Ground state of 6 particles with the Riesz repulsion 1/r² in a 2D quartic trap

6 identical classical particles move in 2 dimensions, each with the energy U = ρ⁴/4 at distance ρ from the centre. Each of the 15 pairs adds v = 1/r², with r the straight-line distance. Enclose the lowest energy E₀ over all configurations.

Bounds are rounded outwards (lower ones down, upper ones up). Gaps come from the printed bounds.

The tangent in r² at r = 1.75 gives v ≥ 0.65306 − 0.10663r² (rounded outwards). As Σ_pairs r² ≤ 6 Σρ², each particle is left with U − 0.63978ρ² ≥ −0.40932, and E₀ ≥ 7.33. A regular 6-gon at ρ = 1.2 has the distances 1.2, 2.078, 2.4. Unrounded, they give v = 0.694444, 0.231481, 0.173611, with U = 0.5184, so E₀ ≤ 9.18679.

The best of 600 numerical descents (6 mirror lines), with its particles grouped by ρ, and with distances and energies from the unrounded positions:
particles | ρ | azimuths φ (°) | nearest r | ΣU | Σv within
6 | 1.195 | 0 60 120 180 240 300 | 1.195 | 3.062075 | 6.124150
The total, verified and rounded up, gives E₀ ≤ 9.18623.

Let K(x, x′) = Σ_m K_m(ρ, ρ′) cos m(φ − φ′). If each K_m is a positive semidefinite form in a few functions of ρ, then Σ_ij K, with i = j included, is a sum of squares. Subtracting it and sharing the one-body terms among the pairs gives E₀ ≥ 15 min [v − 2K(x, x′) + W(x) + W(x′)] with W = [U − K(x, x)]/5. With functions adapted to the trial configuration above, a semidefinite program picks K at sampled positions, and the minimum is then bounded rigorously on small cells, and far out by the growth of U. Its dual, the relaxed optimum, is a pair distribution that no configuration need have. The table gives its (uncertified) particle count and mean ρ. Gaps are relative to 6a|v′(a)| = 8.33, with a = 1.20 the median nearest distance.
functions for m = 0, 1, … | relaxed optimum | lower bound | gap | seconds
2 1 1 | 6 at 1.15 | 8.333 | 10% | 4.2
3 1 1 1 | 6 at 1.13 | 8.766 | 5.0% | 4.3
4 2 2 2 1 1 | 6 at 1.18 | 9.18067 | 0.067% | 5.5
5 4 3 3 2 2 1 1 | 6 at 1.19 | 9.18557 | 0.0079% | 6.6

A harmonic costs nothing on a thin ring where its own sum vanishes. On the trial's largest row, the unrounded angles give Σ_ij cos m(φ − φ′) = 0, 0, 0, 0, 0, 36, 0 for m = 1 to 7. Most of the best kernel's gap of 0.00066 is lost in passing from sampled positions to whole cells.

In all, 9.18557 ≤ E₀ ≤ 9.18623, a gap of 0.0079% against the tangent's 22%.